Local energies for the transverse-field Ising model on a graph of five sites and six bonds

The bonds ⟨ij⟩ are 1–2, 1–3, 2–3, 2–4, 3–4, 3–5. With Pauli matrices, H = Σ J ZᵢZⱼ − Σ h Xᵢ. Enclose the lowest eigenvalue E₀ for
  (a) J = 1; h = 1
  (b) J = −1; h = 2

Bounds are rounded outwards (lower ones down, upper ones up). Percentages come from the rounded numbers as printed.

(a) No off-diagonal element is positive, so by Perron–Frobenius some ground state is nonnegative and has every symmetry. Up to the site permutation (1 4), and flipping all spins, the amplitudes (with their weights) are ψ₁ on ↑↑↑↑↑ (2), ψ₂ on ↓↑↑↑↑ (4), ψ₃ on ↑↓↑↑↑ (2), ψ₄ on ↑↑↓↑↑ (2), ψ₅ on ↑↑↑↑↓ (2), ψ₆ on ↓↓↑↑↑ (4), ψ₇ on ↓↑↓↑↑ (4), ψ₈ on ↓↑↑↓↑ (2), ψ₉ on ↓↑↑↑↓ (4), ψ₁₀ on ↑↓↓↑↑ (2), ψ₁₁ on ↑↓↑↑↓ (2), ψ₁₂ on ↑↑↓↑↓ (2). The weight w counts the configurations that share an amplitude. H is symmetric for the squared norm Σ wψ², and ⟨H⟩ = Σ wψ(Hψ)/Σ wψ². On the amplitudes, H acts as
  (Hψ)₁ = 6ψ₁ − 2ψ₂ − ψ₃ − ψ₄ − ψ₅
  (Hψ)₂ = −ψ₁ + 2ψ₂ − ψ₆ − ψ₇ − ψ₈ − ψ₉
  (Hψ)₃ = −ψ₁ − 2ψ₆ − ψ₁₀ − ψ₁₁
  (Hψ)₄ = −ψ₁ − 2ψ₄ − 2ψ₇ − ψ₁₀ − ψ₁₂
  (Hψ)₅ = −ψ₁ + 4ψ₅ − 2ψ₉ − ψ₁₁ − ψ₁₂
  (Hψ)₆ = −ψ₂ − ψ₃ − ψ₇ − ψ₉ − ψ₁₂
  (Hψ)₇ = −ψ₂ − ψ₄ − ψ₆ − 2ψ₇ − ψ₉ − ψ₁₁
  (Hψ)₈ = −2ψ₂ − 2ψ₈ − ψ₁₀ − ψ₁₁ − ψ₁₂
  (Hψ)₉ = −ψ₂ − ψ₅ − ψ₆ − ψ₇ − ψ₁₀
  (Hψ)₁₀ = −ψ₃ − ψ₄ − ψ₈ − 2ψ₉ − 4ψ₁₀
  (Hψ)₁₁ = −ψ₃ − ψ₅ − 2ψ₇ − ψ₈ − 2ψ₁₁
  (Hψ)₁₂ = −ψ₄ − ψ₅ − 2ψ₆ − ψ₈
The row sums are 1, −3, −5, −7, −1, −5, −7, −7, −5, −9, −7, −5, so E₀ ≥ −9 (Gershgorin).

For any positive ψ, the lowest level is a weighted average of the entry-by-entry ratios Hψ/ψ, as the overlap of ψ with that nonnegative ground state shows. So the least ratio is a lower bound (Barta), while ⟨H⟩ is an upper bound. ψ = (1, 2, 2, 3, 1, 2, 3, 3, 2, 5, 3, 2) gives Hψ = (−4, −7, −13, −20, −6, −11, −18, −20, −13, −32, −18, −11), with ratios of about −4, −3.5, −6.5, −6.67, −6, −5.5, −6, −6.67, −6.5, −6.4, −6, −5.5. The least gives E₀ ≥ −20/3 ≥ −6.6667, and ⟨H⟩ = (−8 − 56 − 52 − 120 − 12 − 88 − 216 − 120 − 104 − 320 − 108 − 44)/(2 + 16 + 8 + 18 + 2 + 16 + 36 + 18 + 16 + 50 + 18 + 8) = −6.

ψ = (3, 4, 7, 10, 3, 5, 8, 10, 6, 17, 9, 6) gives Hψ = (−10, −24, −39, −62, −18, −31, −50, −60, −37, −107, −54, −33), with ratios of about −3.33, −6, −5.57, −6.2, −6, −6.2, −6.25, −6, −6.17, −6.29, −6, −5.5. The least gives E₀ ≥ −107/17 ≥ −6.2942, and ⟨H⟩ = (−60 − 384 − 546 − 1240 − 108 − 620 − 1600 − 1200 − 888 − 3638 − 972 − 396)/(18 + 64 + 98 + 200 + 18 + 100 + 256 + 200 + 144 + 578 + 162 + 72) = −5826/955 ≤ −6.1005.

Hence −6.2942 ≤ E₀ ≤ −6.1005, a gap of 9.2% of the trial energy's depth below the best unsymmetrized configuration (at −4). Numerically (uncertified) E₀ ≈ −6.1182, so the lower bound has 91% of the slack.

(b) Now
  (Hψ)₁ = −6ψ₁ − 4ψ₂ − 2ψ₃ − 2ψ₄ − 2ψ₅
  (Hψ)₂ = −2ψ₁ − 2ψ₂ − 2ψ₆ − 2ψ₇ − 2ψ₈ − 2ψ₉
  (Hψ)₃ = −2ψ₁ − 4ψ₆ − 2ψ₁₀ − 2ψ₁₁
  (Hψ)₄ = −2ψ₁ + 2ψ₄ − 4ψ₇ − 2ψ₁₀ − 2ψ₁₂
  (Hψ)₅ = −2ψ₁ − 4ψ₅ − 4ψ₉ − 2ψ₁₁ − 2ψ₁₂
  (Hψ)₆ = −2ψ₂ − 2ψ₃ − 2ψ₇ − 2ψ₉ − 2ψ₁₂
  (Hψ)₇ = −2ψ₂ − 2ψ₄ − 2ψ₆ + 2ψ₇ − 2ψ₉ − 2ψ₁₁
  (Hψ)₈ = −4ψ₂ + 2ψ₈ − 2ψ₁₀ − 2ψ₁₁ − 2ψ₁₂
  (Hψ)₉ = −2ψ₂ − 2ψ₅ − 2ψ₆ − 2ψ₇ − 2ψ₁₀
  (Hψ)₁₀ = −2ψ₃ − 2ψ₄ − 2ψ₈ − 4ψ₉ + 4ψ₁₀
  (Hψ)₁₁ = −2ψ₃ − 2ψ₅ − 4ψ₇ − 2ψ₈ + 2ψ₁₁
  (Hψ)₁₂ = −2ψ₄ − 2ψ₅ − 4ψ₆ − 2ψ₈
The row sums are −16, −12, −10, −8, −14, −10, −8, −8, −10, −6, −8, −10, so E₀ ≥ −16.

ψ = (5, 3, 3, 2, 4, 3, 2, 2, 3, 2, 2, 3) gives Hψ = (−60, −36, −30, −24, −48, −28, −22, −22, −28, −18, −22, −28), with ratios of about −12, −12, −10, −12, −12, −9.33, −11, −11, −9.33, −9, −11, −9.33. The least gives E₀ ≥ −12, and ⟨H⟩ = (−600 − 432 − 180 − 96 − 384 − 336 − 176 − 88 − 336 − 72 − 88 − 168)/(50 + 36 + 18 + 8 + 32 + 36 + 16 + 8 + 36 + 8 + 8 + 18) = −1478/137 ≤ −10.7883.

ψ = (15, 8, 7, 6, 11, 6, 5, 5, 6, 4, 5, 6) gives Hψ = (−170, −90, −72, −58, −120, −64, −52, −52, −68, −44, −56, −68), with ratios of about −11.33, −11.25, −10.29, −9.67, −10.91, −10.67, −10.4, −10.4, −11.33, −11, −11.2, −11.33. The least gives E₀ ≥ −34/3 ≥ −11.3334, and ⟨H⟩ = (−5100 − 2880 − 1008 − 696 − 2640 − 1536 − 1040 − 520 − 1632 − 352 − 560 − 816)/(450 + 256 + 98 + 72 + 242 + 144 + 100 + 50 + 144 + 32 + 50 + 72) = −626/57 ≤ −10.9824.

Hence −11.3334 ≤ E₀ ≤ −10.9824, a gap of 7.0% of the trial energy's depth below the best unsymmetrized configuration (at −6). Numerically E₀ ≈ −11.0012, so the lower bound has 95% of the slack.